Cutting an acyclic C₁₂H₁₄ anion into fragments: lower bounds in the Hubbard model

The neutral parent is C₁₂H₁₄, with the SMILES C=CC=CC(=C)C(=C)C=CC=C. Its 12 carbons, numbered in that order, have one π orbital each, and the 11 bonds are 1–2–3–4–5–6, 7–8, 9–10–11–12, 5–7 and 7–9. The Hamiltonian is H = −t Σ hᵢⱼ + U Σ nᵢ↑nᵢ↓, where hᵢⱼ = Σσ (c†ᵢσ cⱼσ + h.c.) hops along a bond. Here t = 1 and U = 4, so energies are in units of t.

We bound E₀, the lowest energy of this finite lattice model with 13 π electrons, using interacting pieces of at most six atoms.

Bounds are rounded outwards (lower ones down, upper ones up). Gaps and percentages come from the printed numbers.

From above, the best determinant found gives −1.960 and a Lanczos vector of spin 1/2 over 731,808 determinants gives E₀ ≤ −3.483, with a hopping energy of −11.1. For a lower bound, put xᵢ = nᵢ − 1 and qᵢ = xᵢ²/2. Since Σxᵢ = 1, the on-site terms equal 4Σqᵢ + 2, and any multiple μ(Σxᵢ − 1) can be subtracted. If H is cut into pieces, E₀ is at least the sum of their lowest eigenvalues, each taken over all electron numbers N and spins S (Anderson's bound).

Start with the bonds. Each term is shared equally among those of the 11 pieces that contain it. Here μ = 1.8, which leaves a constant of 3.8. Like pieces share a row.

piece | how many | N, S | energy ≥
−h₁₂ + 4q₁ + 2q₂ − 1.8x₁ − 0.9x₂ | 2 | 2, 0 | −1.042
−h₂₃ + 2(q₂ + q₃) − 0.9(x₂ + x₃) | 4 | 2, 0 | −1.237
−h₄₅ + 2q₄ + (4/3)q₅ − 0.9x₄ − 0.6x₅ | 2 | 2, 0 | −1.343
−h₅₆ + (4/3)q₅ + 4q₆ − 0.6x₅ − 1.8x₆ | 2 | 2, 0 | −1.160
−h₅₇ + (4/3)(q₅ + q₇) − 0.6(x₅ + x₇) | 1 | 2, 0 | −1.442

So E₀ ≥ 3.8 − 2×1.042 − 4×1.237 − 2×1.343 − 2×1.160 − 1.442 = −9.680. The pieces' ground states disagree: ⟨q₅⟩ is 0.135 in {5, 6} but 0.171 in {5, 7} (the symmetry-averaged trial state has 0.161). Moving a little of a term to the piece where it contributes the higher energy raises the sum.

The next table tunes the shares, then adds a free-electron piece that spans the whole graph (its minimum is −Σ|one-electron levels|), and then lets overlapping pieces trade terms Sᵢ·Sⱼ, xᵢxⱼ and longer hops that cancel in the sum. Each entry has its own tuned μ. A piece that lies inside a larger one is dropped.

pieces | how many | atoms in each | equal | tuned | free piece | trades | gap/hopping energy | seconds
bonds | 11 | 2 | −9.495 | −9.362 | −7.172 | −7.172 | 33% | 1.3
stars (an atom and its neighbours) | 8 | 3–4 | −5.156 | −4.542 | −4.542 | −4.533 | 9.5% | 1.6
connected triples | 12 | 3 | −5.779 | −5.185 | −5.150 | −5.095 | 15% | 2.1
connected sets of four | 14 | 4 | −5.656 | −4.174 | −4.174 | −4.099 | 5.5% | 4.9
bonds with all their neighbours | 7 | 4–6 | −4.993 | −3.976 | −3.976 | −3.917 | 3.9% | 7.2

For the bonds with all their neighbours, the three steps remove 67%, 0% and 4% of the equal shares' gap.

Here is a whole certificate on the bonds with all their neighbours, with the shares from the column “tuned” rounded. Here μ = 1.18, which leaves a constant of 3.18. Two pieces are left with no terms. Copies are images under the symmetry (1↔12, 2↔11, 3↔10, 4↔9, 5↔7, 6↔8). A piece's slack is its mean in the symmetry-averaged trial state less its bound.

piece | copies | N, S | energy ≥ | slack
−(h₁₂ + h₂₃) − 0.62h₃₄ + 4(q₁ + q₂) + 3.31q₃ + 1.2q₄ − 1.18(x₁ + x₂) − 0.91x₃ − 0.54x₄ | 2 | 4, 0 | −1.757 | 0.072
−0.38h₃₄ − 0.83h₄₅ − 0.76h₅₆ − 0.36h₅₇ + 0.69q₃ + 2.54q₄ + 2.72q₅ + 3.01q₆ + 0.34q₇ − 0.27x₃ − 0.59x₄ − 0.84x₅ − 0.88x₆ − 0.04x₇ | 2 | 5, 1/2 | −1.488 | 0.148
−0.17(h₄₅ + h₇₉) − 0.24(h₅₆ + h₇₈) − 0.28h₅₇ + 0.26(q₄ + q₉) + 0.94(q₅ + q₇) + 0.99(q₆ + q₈) − 0.05(x₄ + x₉) − 0.3(x₅ + x₆ + x₇ + x₈) | 1 | 6, 0 | −0.672 | 0.058

So E₀ ≥ 3.18 − 2×1.757 − 2×1.488 − 0.672 = −3.982. The slacks of all copies add up to 0.498, which is this certificate's gap up to rounding, and 59% of that lies in the piece on {3, 4, 5, 6, 7} and its image. The best entry in the table of all the cuts gives −3.917 ≤ E₀ ≤ −3.483.